Building the Kantorovich potential of three electrons on 10 sites of a honeycomb lattice

A finite lattice model has three electrons, at most one per site. Along two unit vectors at 60°, the sites are A (3,0), B (1,1), C (2,1), D (2,2), E (3,2), F (1,3), G (1,4), H (2,4), J (0,5), K (0,6):

     A
  B C
     D E
    F
     G H
    J
     K

The Coulomb pair energy 60/r is rounded to w = 60, 35, 30, 23, 20, 17, 17, 14, 13, 12 at squared distances r² = 1, 3, 4, 7, 9, 12, 13, 19, 21, 27. The mean occupations are ρ = A 0.45, B 0.15, C 0.25, D 0.25, E 0.15, F 0.15, G 0.45, H 0.25, J 0.55, K 0.35. A plan is a mixture of configurations (lists of occupied sites) with these means, and V is the least mean repulsion of any plan. No quantum state with these occupations has less.

The pair energies are
   B  C  D  E  F  G  H  J  K
A 35 60 35 30 23 17 17 14 12
B    60 35 23 30 20 17 17 13
C       60 35 35 23 20 17 14
D          60 60 35 30 23 17
E             35 30 35 20 17
F                60 35 35 23
G                   60 60 35
H                      35 30
J                         60

Given any potential u on the sites, call a configuration's repulsion minus its sum of u its net energy. If c is the lowest of the 120 net energies, averaging gives V ≥ c + Σ u_i ρ_i. Start from the Hartree potential Σ_{j≠i} w_ij ρ_j, rounded: u = A 61, B 75, C 91, D 96, E 85, F 107, G 99, H 90, J 84, K 77. The lowest is CFK, with c = 72 − 91 − 107 − 77 = −203, so V ≥ −203 + 254.45 = 51.45.

If every lowest configuration has at most k electrons in a set S, but ρ(S) > k, raising u on S by δ gains δ(ρ(S) − k), until a fuller configuration ties. Each step scans many sets for an S with a large gain. It lists the configurations that are lowest, then one that ties with them soonest and its present net energy.
1. S = ADGJ has ρ = 1.7 but gets none from CFK. CFJ has 1 there, at 87 − 91 − 107 − 84 = −195, so δ = 8. Now u = (69, 75, 91, 104, 85, 107, 107, 90, 92, 77), c = −203, V ≥ 65.05.
2. S = AB has ρ = 0.6 but gets none from CFJ, CFK, CGK. AFJ has 1 there, at 72 − 69 − 107 − 92 = −196, so δ = 7. Now u = (76, 82, 91, 104, 85, 107, 107, 90, 92, 77), c = −203, V ≥ 69.25.
3. S = AEGHJK has ρ = 2.2 but gets at most 2 from AFJ, BDG, BDJ, CFJ, CFK, CGK. AGK has 3 there, at 64 − 76 − 107 − 77 = −196, so δ = 7. Now u = (83, 82, 91, 104, 92, 107, 114, 97, 99, 84), c = −217, V ≥ 70.65.
4. S = BDEHJK has ρ = 1.7 but gets 1 from AFJ, AGK, CGK. BEG has 2 there, at 73 − 82 − 92 − 114 = −215, so δ = 2. Now u = (83, 84, 91, 106, 94, 107, 114, 99, 101, 86), c = −219, V ≥ 72.05.
5. S = ABCD has ρ = 1.1 but gets 1 from AFJ, AGK, BEG, BEJ, CGK, CHJ, DGK. ADJ has 2 there, at 72 − 83 − 106 − 101 = −218, so δ = 1. Now u = (84, 85, 92, 107, 94, 107, 114, 99, 101, 86), c = −220, V ≥ 72.15.

The lowest configurations can now be mixed into ρ, and such a plan attains the bound:
probability | configuration | repulsion | sum of u
0.25 | CHJ | 20 + 17 + 35 = 72 | 292
0.2 | AGK | 17 + 12 + 35 = 64 | 284
0.15 | AFJ | 23 + 14 + 35 = 72 | 292
0.15 | DGK | 35 + 17 + 35 = 87 | 307
0.1 | ADJ | 35 + 14 + 23 = 72 | 292
0.1 | BEG | 23 + 20 + 30 = 73 | 293
0.05 | BEJ | 23 + 17 + 20 = 60 | 280
Hence V = 0.25·72 + 0.2·64 + 0.15·72 + 0.15·87 + 0.1·72 + 0.1·73 + 0.05·60 = 72.15, which is 54.98 below the mean field, Σ_{i<j} w_ij ρ_i ρ_j ≈ 127.13. Relative to that 54.98, the gap was 38% initially, 13% after step 1, 2.7% after step 3 and 0.18% after step 4.